Ground-state bootstrap of a chain of quartic oscillators

On the whole of ℝ³, with ħ = 1, H = ½(p_x² + p_y² + p_z²) + V and
  V = 0.5(x² + y² + z²) + 0.1(x⁴ + y⁴ + z⁴) + 0.25[(x − y)⁴ + (y − z)⁴].
Bound the ground energy E₀ on both sides.

Bounds, including derived ones, are rounded outwards (lower ones down, upper ones up). Widths and growth factors come from the printed numbers, and keep two significant digits.

Expanded, V = 0.35x⁴ − x³y + 1.5x²y² − xy³ + 0.6y⁴ − y³z + 1.5y²z² − yz³ + 0.35z⁴ + 0.5x² + 0.5y² + 0.5z². The ground state is invariant under (x, y, z) → (−x, −y, −z) and (x, z) → (z, x). The partial derivatives of V are
  V_x = 1.4x³ − 3x²y + 3xy² − y³ + x
  V_y = −x³ + 3x²y − 3xy² + 2.4y³ − 3y²z + 3yz² − z³ + y
  V_z = −y³ + 3y²z − 3yz² + 1.4z³ + z
Stationarity, ⟨[H, O]⟩ = 0, gives
  O = xp_x: ⟨p_x²⟩ = 1.4⟨x⁴⟩ − 3⟨x³y⟩ + 3⟨x²y²⟩ − ⟨xy³⟩ + ⟨x²⟩
  O = yp_y: ⟨p_y²⟩ = −⟨x³y⟩ + 3⟨x²y²⟩ − 3⟨xy³⟩ + 2.4⟨y⁴⟩ − 3⟨y³z⟩ + 3⟨y²z²⟩ − ⟨yz³⟩ + ⟨y²⟩
  O = xp_y − yp_x: −⟨x⁴⟩ + 1.6⟨x³y⟩ − 0.6⟨xy³⟩ − 3⟨xy²z⟩ + 3⟨xyz²⟩ − ⟨xz³⟩ + ⟨y⁴⟩ = 0
  O = yp_z − zp_y: ⟨x³z⟩ − 3⟨x²yz⟩ + 3⟨xy²z⟩ − ⟨y⁴⟩ + 0.6⟨y³z⟩ − 1.6⟨yz³⟩ + ⟨z⁴⟩ = 0
So E₀ = ⟨ε⟩, with ε = 1.05x⁴ − 3x³y + 4.5x²y² − 3xy³ + 1.8y⁴ − 3y³z + 4.5y²z² − 3yz³ + 1.05z⁴ + x² + y² + z².

Every state has ⟨O†O⟩ ≥ 0, and the ground state also has ⟨O†[H, O]⟩ ≥ 0, as O cannot lower its energy. For O = ∂_x + W, with a polynomial W, these are ⟨P⟩ ≥ 0 and ⟨N⟩ ≥ 0, where
  P = xV_x + W² − W_x, N = ½V_xx − 2WV_x + 0.5|∇W|², and likewise in the other variables.

From below:
  O = ∂_x + 1.3x − 0.2y: P₁ = 1.4x⁴ − 3x³y + 3x²y² − xy³ + 2.69x² − 0.52xy + 0.04y² − 1.3
  O = ∂_y − 0.2x + 1.5y − 0.2z: P₂ = −x³y + 3x²y² − 3xy³ + 2.4y⁴ − 3y³z + 3y²z² − yz³ + 0.04x² − 0.6xy + 0.08xz + 3.25y² − 0.6yz + 0.04z² − 1.5
  O = ∂_z − 0.2y + 1.3z: P₃ = −y³z + 3y²z² − 3yz³ + 1.4z⁴ + 0.04y² − 0.52yz + 2.69z² − 1.3
  ε − 0.5P₁ − 0.5P₂ − 0.5P₃ = 0.35x⁴ − x³y + 1.5x²y² − xy³ + 0.6y⁴ − y³z + 1.5y²z² − yz³ + 0.35z⁴ − 0.365x² + 0.56xy − 0.04xz − 0.665y² + 0.56yz − 0.365z² + 2.05
This equals 1.83 + vᵀGv, where the positive pivots of G's Gaussian elimination show that it is a sum of squares:
  v = (z², yz, y², xz, xy, x², 1), G = [0.35, −0.5, 0.28, 0, 0.02, −0.02, −0.1825; −0.5, 0.94, −0.5, −0.02, −0.03, 0.02, 0.28; 0.28, −0.5, 0.6, 0.03, −0.5, 0.28, −0.3325; 0, −0.02, 0.03, 0.04, −0.02, 0, −0.02; 0.02, −0.03, −0.5, −0.02, 0.94, −0.5, 0.28; −0.02, 0.02, 0.28, 0, −0.5, 0.35, −0.1825; −0.1825, 0.28, −0.3325, −0.02, 0.28, −0.1825, 0.22], pivots ≈ 0.35, 0.23, 0.33, 0.037, 0.13, 0.070, 0.0075
Hence E₀ ≥ 1.83.

From above:
  O = ∂_x + 2x − 0.2y: N₄ = −5.6x⁴ + 12.56x³y − 13.2x²y² + 5.2xy³ − 0.4y⁴ − 1.9x² − 2.6xy + 1.5y² + 2.52
  O = ∂_y − 0.2x + 2.4y − 0.2z: N₅ = −0.4x⁴ + 6x³y − 0.4x³z − 15.6x²y² + 1.2x²yz + 15.36xy³ − 2.4xy²z + 1.2xyz² − 0.4xz³ − 11.52y⁴ + 15.36y³z − 15.6y²z² + 6yz³ − 0.4z⁴ + 1.5x² − 2.6xy − 1.2y² − 2.6yz + 1.5z² + 3.42
  O = ∂_z − 0.2y + 2z: N₆ = −0.4y⁴ + 5.2y³z − 13.2y²z² + 12.56yz³ − 5.6z⁴ + 1.5y² − 2.6yz − 1.9z² + 2.52
  −ε − 0.29N₄ − 0.24N₅ − 0.29N₆ = 0.67x⁴ − 2.0824x³y + 0.096x³z + 3.072x²y² − 0.288x²yz − 2.1944xy³ + 0.576xy²z − 0.288xyz² + 0.096xz³ + 1.1968y⁴ − 2.1944y³z + 3.072y²z² − 2.0824yz³ + 0.67z⁴ − 0.809x² + 1.378xy − 1.582y² + 1.378yz − 0.809z² − 2.2824
This equals −2.87 + vᵀGv:
  v = (z², yz, y², xz, xy, x², 1), G = [0.67, −1.0412, 0.58, 0.048, −0.04, −0.05, −0.4045; −1.0412, 1.912, −1.0972, −0.104, 0.24, −0.04, 0.689; 0.58, −1.0972, 1.1968, 0.048, −1.0972, 0.58, −0.791; 0.048, −0.104, 0.048, 0.1, −0.104, 0.048, 0; −0.04, 0.24, −1.0972, −0.104, 1.912, −1.0412, 0.689; −0.05, −0.04, 0.58, 0.048, −1.0412, 0.67, −0.4045; −0.4045, 0.689, −0.791, 0, 0.689, −0.4045, 0.5876], pivots ≈ 0.67, 0.29, 0.56, 0.093, 0.10, 0.063, 0.015
Hence E₀ ≤ 2.87.

Give weight 1 to x, y and z and weight 2 to each momentum. Both conditions, for all O up to a total weight, and stationarity, for products of two such O, form a semidefinite program in the moments. Its least and greatest ⟨H⟩ bound E₀, and its duals are checked exactly. The width between the bounds is relative to the zero-point energy, E₀ − min V ≈ 2.17.

constraints | free moments | lower | upper | width | seconds
⟨V⟩ with position moments only | 13 | 0 | none | — | 0.03
weight 2, without ⟨O†[H, O]⟩ ≥ 0 | 12 | 1.86 | none | — | 0.04
weight 2 (13 operators) | 12 | 1.86 | 2.67 | 0.37 | 0.07
weight 3 (32 operators) | 32 | 2.1685 | 2.195 | 0.012 | 0.2
weight 4 (71 operators) | 65 | 2.1703004 | 2.17055 | 1.2×10⁻⁴ | 1
weight 5 (140 operators) | 129 | 2.17030744 | 2.17030768 | 1.1×10⁻⁷ | 9

Trial states give E₀ ≤ 2.28 (Hartree product) and E₀ ≤ 2.17030747 (24 oscillator states a variable). The bootstrap's upper bound passes the first at weight 3.

With constraints left out at weight 4, each bound's distance from the opposite end of the best interval, [2.17030744, 2.17030747], grows by the factor in brackets:

restriction | lower | upper
no product of two momenta | 2.170240 (×9.5) | 2.17059 (×1.2)
no O above weight 2 mixes variables | 2.122 (×6800) | 2.282 (×460)
no O above weight 2 mixes three variables | 2.170294 (×1.9) | 2.17061 (×1.2)
⟨O†[H, O]⟩ ≥ 0 only to weight 3, stationarity kept | 2.1685 (×260) | 2.195 (×100)
⟨O†O⟩ only to weight 3 | 2.1688 (×210) | 2.1761 (×24)

The same constraints bound other means. The further columns are uncertified.

mean of | certified at weight 4 | a loose optimum at weight 2, without ⟨O†[H, O]⟩ ≥ 0 | Hartree product state
x² | [0.33069, 0.33083] | 0.38 | 0.29
y² | [0.28831, 0.28849] | 0.33 | 0.24
xy | [0.06999, 0.07009] | 0.055 | 0 within 10⁻⁴
xz | [0.02575, 0.02585] | 0.014 | 0 within 10⁻⁴
x⁴ | [0.31645, 0.31660] | 0.20 | 0.25
p_x² | [0.80403, 0.80418] | 0.67 | 0.85

The covariance of x and y is in [0.06999, 0.07009], so they are correlated. O = x + y + z − 0.01x³ − 0.01x²y − 0.01yz² − 0.01z³ has zero mean, ⟨O[H, O]⟩ ≤ 1.4712 and ⟨O²⟩ ≥ 1.2573, so E₁ − E₀ ≤ 1.171 (diagonalization gives 1.170). The variance of x is at least 0.33, so the dipole sum rule makes its polarizability at least 4 × 0.33² ≥ 0.435.